Three different atoms in a one-dimensional trap

Atoms A, B and C of masses 1, 2 and 4 move on a continuous line, each in a harmonic trap with ħ = ω = 1. Pairs repel by gδ(x − x′), with g(AB) = 0, g(AC) = 5 and g(BC) = 1. E is the lowest level of even parity of the internal motion, without the centre of mass's ½.

Bounds are rounded outwards (lower ones down, upper ones up). Gaps come from the printed numbers.

In mass-scaled coordinates this is a plane oscillator, where a pair of reduced mass μ makes a δ line of strength γ = g√μ: 5√(4/5) = 4.4721 for AC and 1√(4/3) = 1.1547 for BC. Each ordering fills a wedge of angle φ, with cos²φ = (2/3) × (4/5)/1² = 8/15 (43.089°) for BAC, cos²φ = (2/3) × (4/3)/2² = 2/9 (61.874°) for ABC and cos²φ = (4/5) × (4/3)/4² = 1/15 (75.037°) for ACB. Free levels are 1, 3, 3, 3, 5, 5, 5, 5, …, and hard cores on all three pairs give 1 + 180°/75.037° in ACB, so 1 ≤ E ≤ 3.399.

In the free state with (0, 0) quanta along and across AB, √π V = 4.4721 + 1.1547 ≈ 5.627, so first order estimates 1 + 5.627/√π = 4.175, beyond even the hard-core value.

Weinstein weakens each line by letting it act on only n Hermite modes. With G their free resolvent, each negative eigenvalue of 1/γ + G(ε) is a level lifted above ε. Take ε = 2.06 and the mode exp(−x²/2), which leaves 1.56 for the motion across. On one line G = Γ(−0.53)/2Γ(−0.03) = 0.052375. Between lines √π G = Σⱼ C(2j, j) 4⁻ʲ cos²ʲφ/(2j + 1 − ε):
AC and BC: −1/1.06 + (1/30)/0.94 + (1/600)/2.94 + (1/10800)/4.94 + 5.40×10⁻⁶/6.94 + …, so the whole series gives G = −0.511917.
On AC and BC, 1/γ + G = [[0.223607 + 0.052375, −0.511917], [−0.511917, 0.866025 + 0.052375]], with eigenvalues −0.0072 and 1.20. Of one free level under 2.06, none can stay, so E ≥ 2.06. At 2.11, [[0.319, −0.487], [−0.487, 0.961]] lifts zero of one, too few.

Rayleigh–Ritz with polynomials in each wedge's polar coordinates gives upper bounds. Gaps are relative to the shift from 1, about 1.17.
n | trial functions | lower | upper | gap | time
1 | 7 | 2.06 | 2.20 | 12% | 60 ms
2 | 19 | 2.157 | 2.174 | 1.5% | 70 ms
4 | 61 | 2.1693 | 2.1727 | 0.29% | 80 ms
8 | 127 | 2.17172 | 2.17266 | 0.080% | 0.10 s
16 | 271 | 2.17236 | 2.17266 | 0.026% | 0.18 s
32 | 433 | 2.172562 | 2.172656 | 0.0080% | 0.39 s
So 2.172562 ≤ E ≤ 2.172656. Eight modes give 1.431 without AC (whose trial ⟨V⟩ is 0.177) and 1.775 without BC (whose trial ⟨V⟩ is 0.238).

The same methods enclose the other low levels of this symmetry.
level | free | bounds (lower at n = 8) | all cores hard
second | 3 | [3.090078, 3.090113] | 1 + 180°/61.874° ≈ 3.909 in ABC
third | 3 | [3.939672, 3.939677] | 1 + 180°/43.089° ≈ 5.177 in BAC
fourth | 3 | [4.0617, 4.0641] | 3 + 180°/75.037° ≈ 5.399 in ACB
fifth | 5 | [5.073707, 5.073777] | 1 + 360°/75.037° ≈ 5.798 in ACB
sixth | 5 | [5.229639, 5.229653] | 3 + 180°/61.874° ≈ 5.909 in ABC

Scaling all couplings:
g(AC), g(BC) | lower at n = 16 | upper
0.5, 0.1 | 1.2746586 | 1.2746637
2.5, 0.5 | 1.86480 | 1.86495
10, 2 | 2.41972 | 2.42010
50, 10 | 2.66026 | 2.66060